Contact forces on a line: energy bounds for AAAABC with masses 1 : 2 : 6

Particles on a continuous line, at zero total momentum, have H = Σpᵢ²/2mᵢ − Σgᵢⱼ δ(xᵢ − xⱼ), with ħ = 1, masses m_A = 1, m_B = 2 and m_C = 6, and couplings g_AA = 3, g_AB = 2, g_AC = 4 and g_BC = 1. Like particles are bosons. Bound the bottom E of the spectrum of AAAABC, and test its stability.

Bounds given as decimals are rounded outwards (lower ones down, upper ones up), and decimal values of ε down. Percentages come from the printed numbers.

Pairs. If the kinetic energy is shared out as Σaᵢⱼpᵢⱼ², with pᵢⱼ conjugate to xᵢ − xⱼ, each attractive pair contributes at least −g²/4a. With μ the reduced mass, the naive a = 1/(10μ) drops the pairs' overall motion, and Hall and Post's a = (mᵢ + mⱼ)/(2μΣm) does not. Their optimized version also mixes spectators' momenta into each pᵢⱼ (particles are numbered alphabetically). Percentages are gaps to the best upper bound, relative to its size.
The attractive pairs AA, AB, AC and BC get a = (1/5, 3/20, 7/60, 1/15) and E ≥ 6 × (−45/4) + 4 × (−20/3) + 4 × (−240/7) − 15/4 = −19745/84 (129%), or a = (1/6, 3/16, 49/144, 2/9) and E ≥ 6 × (−27/2) + 4 × (−16/3) + 4 × (−576/49) − 9/8 ≥ −150.5 (47%). With p₁₂ = (p₁ − p₂)/2, p₁₅ = (p₁ − p₅)/2 + (1/82)p₆, p₁₆ = (p₁ − p₆)/2 − (15/52)(p₂ + p₃ + p₄) − (7/26)p₅ and p₅₆ = (p₅ − p₆)/2 − (5/18)(p₁ + p₂ + p₃ + p₄), the shares can be a = (0.27151, 0.18758, 0.29209, 0.074262), rounded down, and E ≥ −129.2 (26%).

Orderings. Cut space into the orderings of the particles, and split each contact's g into shares y and y′ for the two orderings that meet there. In one ordering, give the particles numbers u that step up by y from left to right. Completing the squares |∂ᵢΨ + 2mᵢuᵢΨ|², with Σmu shifted to 0, absorbs those shares and leaves the energy ε = −2[Σmu² − (Σmu)²/Σm], so E ≥ min ε. One choice is y = g/2. Another is Barta's, 2mᵢuᵢ = −∂ᵢ ln ψ for ψ = exp(−Σκᵢⱼ|xᵢ − xⱼ|) with κ = μg, and then ε is ψ's local energy. Mirror images are counted together.
Here κ = 3/2 (AA), 4/3 (AB), 24/7 (AC) and 3/2 (BC).
ordering | ε for y = g/2 | 2mu from ψ | its ε
AAAABC | −280/3 | −389/42, −263/42, −137/42, −11/42, 23/6, 213/14 | −90.9
AAAACB | −376/3 | −389/42, −263/42, −137/42, −11/42, 171/14, 41/6 | −92.0
AAABAC | −3227/24 | −389/42, −263/42, −137/42, 7/6, 101/42, 213/14 | −90.4
AAABCA | −184/3 | −389/42, −263/42, −137/42, 7/6, 117/14, 389/42 | −9817/84
AAACAB | −3011/24 | −389/42, −263/42, −137/42, 75/14, 277/42, 41/6 | −8705/84
AAACBA | −232/3 | −389/42, −263/42, −137/42, 75/14, 25/6, 389/42 | −9865/84
AABAAC | −301/2 | −389/42, −263/42, −3/2, −25/42, 101/42, 213/14 | −85.5
AABACA | −2507/24 | −389/42, −263/42, −3/2, −25/42, 117/14, 389/42 | −112.0
AABCAA | −56 | −389/42, −263/42, −3/2, 3/2, 263/42, 389/42 | −125.8
AACAAB | −265/2 | −389/42, −263/42, −3/2, 151/42, 277/42, 41/6 | −102.6
AACABA | −2435/24 | −389/42, −263/42, −3/2, 151/42, 25/6, 389/42 | −116.4
ABAAAC | −4307/24 | −389/42, −25/6, −151/42, −25/42, 101/42, 213/14 | −76.1
ABAACA | −128 | −389/42, −25/6, −151/42, −25/42, 117/14, 389/42 | −1231/12
ACAAAB | −3947/24 | −389/42, −117/14, 25/42, 151/42, 277/42, 41/6 | −7457/84
BAAAAC | −664/3 | −41/6, −277/42, −151/42, −25/42, 101/42, 213/14 | −62.3
Halving is limited by BAAAAC, where u = (0, 1, 5/2, 4, 11/2, 15/2) and E ≥ −2[391 − 58²/12] = −664/3 (116%). Barta's choice is limited by AABCAA, and gives E ≥ −125.8 (23%).

Best shares. Maximizing min ε, with y + y′ ≥ g at each contact, is a convex problem, whose solution is rounded here. The last column compares its multipliers with the orderings' probabilities in the best one-term trial state, each rounded so that they add up to 1.
ordering | y | ε | probability
AAAABC | 1.5, 1.5, 1.5, 1.39, 0.31 | −102.8 | 0.029 / 0.031
AAAACB | 1.5, 1.5, 1.5, 1.43, 0.69 | −103.1 | 0.066 / 0.067
AAABAC | 1.5, 1.5, 1.85, 0.61, 0.86 | −103.0 | 0.031 / 0.032
AAABCA | 1.5, 1.5, 1.91, 0.41, 3.14 | −103.1 | 0.072 / 0.066
AAACAB | 1.5, 1.5, 2, 2.57, −0.92 | −103.1 | 0.097 / 0.095
AAACBA | 1.5, 1.5, 2, 0.59, 2.92 | −103.0 | 0.099 / 0.090
AABAAC | 1.5, 2.37, 0.15, 1.5, 0.85 | −103.1 | 0.031 / 0.034
AABACA | 1.5, 2.38, 0.09, 1.43, 3.15 | −103.2 | 0.075 / 0.070
AABCAA | 1.5, 2.42, 0.5, 2.57, 1.5 | −103.0 | 0.101 / 0.089
AACAAB | 1.5, 2.57, 2, 1.5, −0.9 | −103.2 | 0.097 / 0.101
AACABA | 1.5, 2.58, 2, −0.42, 2.9 | −103.3 | 0.104 / 0.095
ABAAAC | 2.92, −0.37, 1.5, 1.5, 0.85 | −103.1 | 0.030 / 0.037
ABAACA | 2.9, −0.38, 1.5, 1.42, 3.15 | −103.1 | 0.074 / 0.075
ACAAAB | 3.14, 1.43, 1.5, 1.5, −0.9 | −103.2 | 0.067 / 0.079
BAAAAC | −0.92, 1.5, 1.5, 1.5, 0.86 | −103.0 | 0.027 / 0.039
So E ≥ −103.3, and with six decimals in y, E ≥ −103.06 (0.62%, 0.1 s).

Upper bounds. The state exp(−Σ c × gap between neighbours) is continuous if each rate c depends only on the two groups that the gap separates, and an ordering then has weight Π1/c, as does its mirror image.
Barta's ψ has c = 389/42 (A|AAABC), 41/6 (B|AAAAC), 213/14 (C|AAAAB), 326/21 (AA|AABC), 94/7 (AB|AAAC), 370/21 (AC|AAAB), 400/21 (BC|AAAA), 263/14 (AAA|ABC) and 715/42 (AAB|AAC), and the weighted mean of its unrounded ε gives E ≤ −100.8. Rates (8.8, 8.3, 18, 15, 14, 19, 20, 19, 18) give −101.97, and a sum of six such terms gives −102.43 (12 s).

Result. The same method bounds the fragments, whose energies are the break-up thresholds. For the whole cluster, −103.06 ≤ E ≤ −102.43. The thresholds obey E(AAAAC) ≥ −78.07, E(AAABC) ≥ −60.09, E(AAAC) + E(AB) ≥ −44.99 and E(AAAAB) ≥ −37.71, and the rest are no lower than the last, so AAAABC is stable by at least 24.